Bounds on the magnetization curve of the spin-1/2 Heisenberg antiferromagnet on the kagome lattice with bonds across the hexagons, J = (1, 1)

Spins 1/2 sit on the infinite kagome lattice with bonds across the hexagons. Its 2D cell has three sites (A1 to A3), and A2(0,1) is A2 shifted by (0,1) cells. Each cell's nine bonds form two symmetry classes:
class 1, J₁ = 1: A1–A2, A1–A2(0,1), A1–A3, A1–A3(−1,1), A2–A3, A2–A3(−1,0) (making a connected net)
class 2, J₂ = 1: A1–A1(1,0), A2–A2(1,−1), A3–A3(0,1) (diameters of the hexagons, making chains)
H = Σ J Sᵢ·Sⱼ − h Σ Sᶻᵢ counts each bond once, with ħ = 1. Bound the ground-state energy per site e at every h ≥ 0, and the field h* at which all spins become polarized.

Decimal bounds and ranges are rounded outwards (lower ends down, upper ends up). Gaps come from the rounded bounds.

Let c₁, c₂ be the mean of ⟨S·S⟩ over each class, and m that of ⟨Sᶻ⟩. Then e = 2c₁ + c₂ − hm. A piece with total spin T has Tᶻ ≤ T, so any rising line under its levels, plotted against T, is an operator inequality in Tᶻ. Averaged over the piece's symmetry copies, it holds for these means in any state. S₁, S₂, … are a piece's spins as listed, and a sum of spins shares its letter with its quantum number.

The bond A1–A2 has levels −3/4, 1/4 at T = 0, 1, so c₁ ≥ max[−3/4, 2m − 3/4].
The bond A1–A1(1,0) likewise gives c₂ ≥ max[−3/4, 2m − 3/4].
(a) On the triangle {A1, A2, A3}, T = S₁+S₂+S₃ gives S₁·S₂ + S₁·S₃ + S₂·S₃ = (1/2)T(T+1) − 9/8. Its lowest level for each T is −3/4, 3/4 at T = 1/2, 3/2, and Tᶻ averages to 3m. So
  3c₁ ≥ max[−3/4, (9/2)m − 3/2].
(b) On the 5-site piece {A1, A1(1,0), A1(−1,0), A2, A3}, K = S₄+S₅, L = S₂+S₃+K and T = S₁+L give 2S₁·L + S₄·S₅ = T(T+1) − L(L+1) + (1/2)K(K+1) − 3/2. Its lowest level for each T is −11/4, −11/4, 9/4 at T = 1/2, 3/2, 5/2, and Tᶻ averages to 5m. So
  5c₁ + 4c₂ ≥ max[−11/4, 25m − 41/4].

Minimizing e under these, with c₁ ≤ 1/4, c₂ ≤ 1/4 and |m| ≤ 1/2, gives a broken line:
h | optimal c₁, c₂ | optimal m | e ≥
0 to 9/8 | −1/4, −3/8 | 1/6 | −7/8 − (1/6)h
9/8 to 5 | −29/124, −49/124 | 11/62 | −107/124 − (11/62)h
above 5 | 1/4, 1/4 | 1/2 | 3/4 − (1/2)h
As e is concave in h, and its slope is at least −1/2, only the corners need proof, each by a positive combination of the inequalities:
  h = 0: e = (3/4)c₁ + (1/4)(5c₁ + 4c₂) ≥ −3/16 − 11/16 = −7/8
  h = 9/8: e = (3/8)(2c₁ − 3m) + (1/4)(5c₁ + 4c₂) ≥ −3/8 − 11/16 = −17/16
  h = 5: e = (c₂ − 2m) + (2c₁ − 3m) ≥ −3/4 − 1 = −7/4

Trial states give upper bounds. In the cone state the spins have azimuth 0° at A1, 120° at A2, 240° at A3, advancing by 240° and 120° per cell along the axes, and one polar angle θ. So e ≤ −(3/8) sin²θ + (3/4) cos²θ − (1/2)h cos θ, which is least at cos θ = (2/9)h, up to 1.
State 1 has all spins up: c₁ = 1/4, c₂ = 1/4 and m = 1/2, so e ≤ 3/4 − (1/2)h.

The pieces are added one at a time below. Gaps are relative to 0.375, the size of the trial energy at h = 0. The last column is what the inequalities allow once e is at most the trial energy, before that is rounded.
h | e ≥ from bonds | with (a) | with (b) | e ≤ | gap | m over its saturated value
0 | −2.250 | −1.250 | −0.875 | −0.375 (cone) | 133% | ≤ 0.55
1 | −2.250 | −1.250 | −1.042 | −0.430 (cone) | 163% | ≤ 0.66
2 | −2.250 | −1.250 | −1.218 | −0.597 (cone) | 166% | ≤ 0.77
3 | −2.250 | −1.417 | −1.396 | −0.875 (cone) | 139% | ≤ 0.88
4 | −2.250 | −1.584 | −1.573 | −1.263 (cone) | 83% | 0.19 to 0.98

Above h = 5 the lower bound equals the polarized state's energy, so h* ≤ 5. The cone is lower than that state up to h = 9/2. Small tilts εu, with u = 1, −1, 0 on A1, A2, A3 and reversed with each step along the first axis, do better. As Σ(uᵢ − uⱼ)² is 12 and 8 by class, they change a cell's energy by ε²/2 times hΣSᵢuᵢ² − ΣJSᵢSⱼ(uᵢ − uⱼ)² = h − 5, which is negative for h < 5. So h* = 5 exactly.